Stark shift of 3-methoxythiophene at 10 kV/cm

Treat 3-methoxythiophene (SMILES COc1ccsc1), with the dihedral C(also bonded to H and S)–C–O–C near 180°, as a rigid rotor with principal axes a, b and c, ignoring nuclear spin and any torsion or inversion (whose tunnelling can average away a component of a real dipole). Its calculated dipole (B3LYP/def2-SVPD) is 1.16 D along the a axis and 1.41 D along the b axis. With no angular momentum about the field, a state is a function of the field's direction n = (x, y, z) in the frame (a, b, c). In GHz, with its rounded rotational constants, a coupling of 0.5034 per D·kV/cm and L = −i n×∇ on the unit sphere,

H = 6.48 L_x² + 1.46 L_y² + 1.2 L_z² − 5.84x − 7.1y.

Bound its lowest eigenvalue E, and how well 10 kV/cm orients the dipole. All claims are about this model, not about experiment.

Bounds, including derived ones and any figure marked "at least", are rounded outwards (lower ones down, upper ones up), and the field term's minimum is rounded down. Gaps and percentages come from the printed bounds.

The field term alone gives E ≥ −9.19324. To use the kinetic energy, take Barta's bound E ≥ min Hψ/ψ with ψ = exp(k·n). The linear part of this local energy is (2.66k_x − 5.84)x + (7.68k_y − 7.1)y, when k_z = 0, and the rest is −6.48(n×k)_x² − 1.46(n×k)_y² − 1.2(n×k)_z². Cancelling the linear part, with k ≈ (2.2, 0.924, 0), proves E ≥ −12.58, worse than before. The better choice k = (0.9, 0.56, 0) has

Hψ/ψ ≈ −3.446x − 2.7992y − 0.3763x² + 1.2096xy − 0.972y² − 3.2147z².

Add 3.215(x² + y² + z² − 1), which is zero, and complete the squares:

2.839(x + 0.2131y − 0.607)² + 2.114(y − 0.4884)² + 0.000272z² − 4.7651.

Done in exact fractions, this gives E ≥ −4.766.

From above, k = (1.2, 0.7, 0) has |⟨n⟩| = coth 2|k| − 1/(2|k|) = 0.647843, with |k| = 1.38924, and energy (0.647843/1.38924)(1.33·1.2² + 3.84·0.7² − 5.84·1.2 − 7.1·0.7). Hence E ≤ −3.815.

For a convergent ladder, keep the spherical harmonics up to J, and within the rest replace the field term by its minimum, about −9.19324. That lowers H and leaves only shell J + 1 coupled; higher shells lie above 1.2(J + 2)(J + 3) − 9.19324. At J = 0 the coupled levels solve E = −5.84²/[3(−6.533 − E)] − 7.1²/[3(−1.513 − E)], the rest of shell 1 lies at −1.253, and the bound is the least of all these.

J | lower | Ritz (upper) | gap/|E| | time
0 | −8.5 | 0 | 220% | 5 ms
1 | −4.7 | −3.3 | 36% | 5 ms
2 | −3.872 | −3.834 | 0.98% | 5 ms
3 | −3.85826 | −3.85759 | 0.017% | 6 ms
4 | −3.8580884 | −3.8580818 | 0.00017% | 8 ms
5 | −3.8580872 | −3.8580871 | 2.6×10⁻⁶% | 8 ms

So the exponentials miss E by 24% from below and 1.1% from above, and the ladder passes them at J = 1 and J = 2. Second-order perturbation theory, −(5.84²/2.66 + 7.1²/7.68)/3 = −6.46, is too low by at least 2.6. Harmonic libration about the field, with quanta 4.697 and 9.050, gives half their sum less 9.19324, or −2.32, too high by at least 1.5. Taken alone, the dipole along a gives [−2.6050, −2.6049] and the dipole along b gives [−1.8957, −1.8956]; their sum is too low by at least 0.64.

E is concave in the field, and its slope against the relative field is −√(5.84² + 7.1²)⟨cos⟩, for the angle between dipole and field. At 9.9 and 10.1 kV/cm it is at least −3.80114 and −3.91522, against at most −3.85808 midway. So (−3.80114 + 3.85808)/0.01 ≤ √(5.84² + 7.1²)⟨cos⟩ ≤ (−3.85808 + 3.91522)/0.01, and for 3-methoxythiophene ⟨cos⟩ lies in [0.6193, 0.6216]. The last Ritz state has ⟨n⟩ = (0.56, 0.343, 0), uncertified, for a dipole along (0.635, 0.772, 0). The next eigenvalue of this H, 2.66 above E without a field, lies in [1.635985, 1.635988] by the last row's matrices, which is 5.49407 to 5.49408 above it.

Gaps and ratios use the printed bounds unless stated. Intermediate decimals and uncertified values are each rounded from full precision. The comparisons with E use the table's best bounds, which are tighter than the worked exponentials'.